TE gap above band 4 of a rectangular photonic crystal of round holes, with plane group p2mg

Light in the plane of an infinite crystal obeys −∇·(∇H/ε) = (2πν)² H, for the field perpendicular to the plane, where ν is 1 over the vacuum wavelength. The cell is spanned by perpendicular vectors of lengths 1 and 0.8. With centres in fractional coordinates, ε = 1 in discs of radius 0.2 centred at (0, 1/2) and (1/2, 1/2); ε = 1 in discs of radius 0.15 centred at (1/4, 0.95) and (3/4, 0.05); and ε = 16 elsewhere. Bound max ν₄(k) and min ν₅(k) over the Brillouin zone.

Bounds, including that on |k|, are rounded outwards (lower ones down, upper ones up). So are the percentages that bound gap/midgap, which come from the printed bounds on ν.

Wave vectors are listed in the reciprocal basis, so exp(2πi G·r) is periodic for integers G = (h, j), and |G|² = h² + 1.5625j². The discs fill f = 2×π×0.2²/0.8 ≈ 0.3142 and 2×π×0.15²/0.8 ≈ 0.1767 of the cell. So 1/ε has mean 0.5227 and Fourier coefficients (15/16) × Σ f F S, where F = 2J₁(x)/x at x = 2π|G| × radius, and S is the mean of exp(−2πi G·r) over the centres. These are the first few, with each entry calculated from unrounded values:

G | G² | x | F | S | coefficient
(1, 0) | 1 | 1.26, 0.94 | 0.815, 0.893 | 0, 0 | 0
(0, 1) | 1.5625 | 1.57, 1.18 | 0.722, 0.836 | −1, 0.951 | −0.0808
(1, 1) | 2.5625 | 2.01, 1.51 | 0.573, 0.741 | 0, 0.309 | 0.0379
(2, 0) | 4 | 2.51, 1.88 | 0.393, 0.617 | 1, −1 | 0.0135
(2, 1) | 5.5625 | 2.96, 2.22 | 0.238, 0.497 | −1, −0.951 | −0.1484
(0, 2) | 6.25 | 3.14, 2.36 | 0.181, 0.449 | 1, 0.809 | 0.1136
(1, 2) | 7.25 | 3.38, 2.54 | 0.110, 0.384 | 0, 0.588 | 0.0374

Write [g] for a function's matrix in the kept plane waves. Ritz's method, with [1/ε], gives upper bounds. By Cauchy–Schwarz, multiplication by a positive g is at least the operator that is [1/g]⁻¹ on those waves and 0 on the rest. Apply that to g = 1/ε − 1/c, with a constant c > 16. The omitted waves then decouple and see ε = c. So replacing [1/ε] by 1/c + [1/g]⁻¹ gives lower bounds, so long as each omitted wave has |k + G|² ≥ cν².

Symmetry and time reversal leave 1/4 of the zone, a quadrilateral with corners Γ = (0, 0), X = (1/2, 0), Y = (0, 1/2) and S = (1/2, 1/2). There |k| ≤ 0.801, so c = (least omitted |G| − 0.801)²/0.67², rounded down, serves up to ν = 0.67. The usual inverse rule, [ε]⁻¹, is the limit c → ∞, which has no such guarantee. Where a coarse search puts the edges:

waves | next G² | c | ν₄ at (3/8, 0) | ν₅ at Y | ν₅ by the inverse rule | time
21 | 9 | 10.7 | ≤ 0.779, no lower bound | ≤ 0.923, no lower bound | 0.542 | 4 ms
59 | 25 | 39.2 | [0.411, 0.602] | [0.526, 0.832] | 0.553 | 10 ms
199 | 80.5625 | 148 | [0.422, 0.478] | [0.553, 0.636] | 0.556 | 73 ms
603 | 239.0625 | 478 | [0.423, 0.446] | [0.557, 0.602] | 0.558 | 0.8 s

With 603 waves, the symmetry points and corners have:

k | vacuum ν² | ν₄ | ν₅
Γ | 0, 1 (×2), 25/16 (×2) | [0.402, 0.426] | [0.599, 0.642]
X | 1/4 (×2), 29/16 (×4) | [0.422, 0.446] | [0.620, 0.667]
Y | 0.39 (×2), 1.39 (×4) | [0.376, 0.400] | [0.557, 0.602]
S | 0.64 (×4), 2.64 (×4) | [0.320, 0.342] | [0.625, 0.670]

The quadratic form is convex in k. So on a triangle, the top Ritz value in the centre's four lowest states is greatest at a corner, and bounds ν₄ from above. Five triangles give ν₄ ≤ 0.516:

corners | its ν there
Γ, Y, (1/4, 1/4) | 0.516, 0.484, 0.448
Γ, X, (1/4, 1/4) | 0.476, 0.515, 0.460
(1/4, 1/4), Y, S | 0.451, 0.474, 0.409
(1/4, 1/4), X, (1/2, 1/4) | 0.451, 0.497, 0.427
(1/4, 1/4), (1/2, 1/4), S | 0.458, 0.421, 0.382

For ν₅, take the lower-bound form, replace it by its tangent in k at the centre, and add a large penalty, of rank four, on its own four lowest states there. The least eigenvalue is then at most ν₅², and concave in k, so it's least at a corner. Five triangles give ν₅ ≥ 0.544:

corners | its ν there
Γ, (0, 1/4), (1/4, 1/4) | 0.591, 0.572, 0.570
Γ, X, S | 0.550, 0.601, 0.582
(0, 1/4), Y, (1/4, 1/4) | 0.571, 0.545, 0.578
(1/4, 1/4), Y, (1/4, 1/2) | 0.580, 0.544, 0.575
(1/4, 1/4), (1/4, 1/2), S | 0.573, 0.576, 0.618

Now bisect the worst cell repeatedly, each half keeping its parent's bound if that is better.

triangles | max ν₄ ≤ | min ν₅ ≥ | gap/midgap ≥ | time
2 + 2 | 0.570 | 0.537 | not proved | 0.7 s
5 + 5 | 0.516 | 0.544 | 5.2% | 2.2 s
20 + 20 | 0.455 | 0.557 | 20.1% | 9.5 s
80 + 20 | 0.447 | 0.557 | 21.9% | 16 s

So 0.447 < ν < 0.557 has no TE mode. Conversely ν₄ ≥ 0.423 at (3/8, 0) and ν₅ ≤ 0.602 at Y, which encloses both edges and limits the ratio to 35.0%. Before rounding, the cutoff's uncertainty in those two levels makes up nearly all of the enclosures' combined width. The Ritz states of ν₄ at X and ν₅ at Y hold 91% and 73% of their electric energy where ε = 16.

With 293 waves and other sizes:

radius | max ν₄ | min ν₅
0.17, 0.12 | [0.379, 0.398] | [0.450, 0.492]
0.19, 0.14 | [0.403, 0.430] | [0.514, 0.575]
0.21, 0.16 | [0.445, 0.510] | [0.601, 0.682]
0.23, 0.18 | [0.509, 0.708] | [0.720, 0.833]

Raising ε anywhere lowers every frequency, so 0.51 < ν < 0.514 stays free of TE modes even if each radius errs independently by up to 0.01.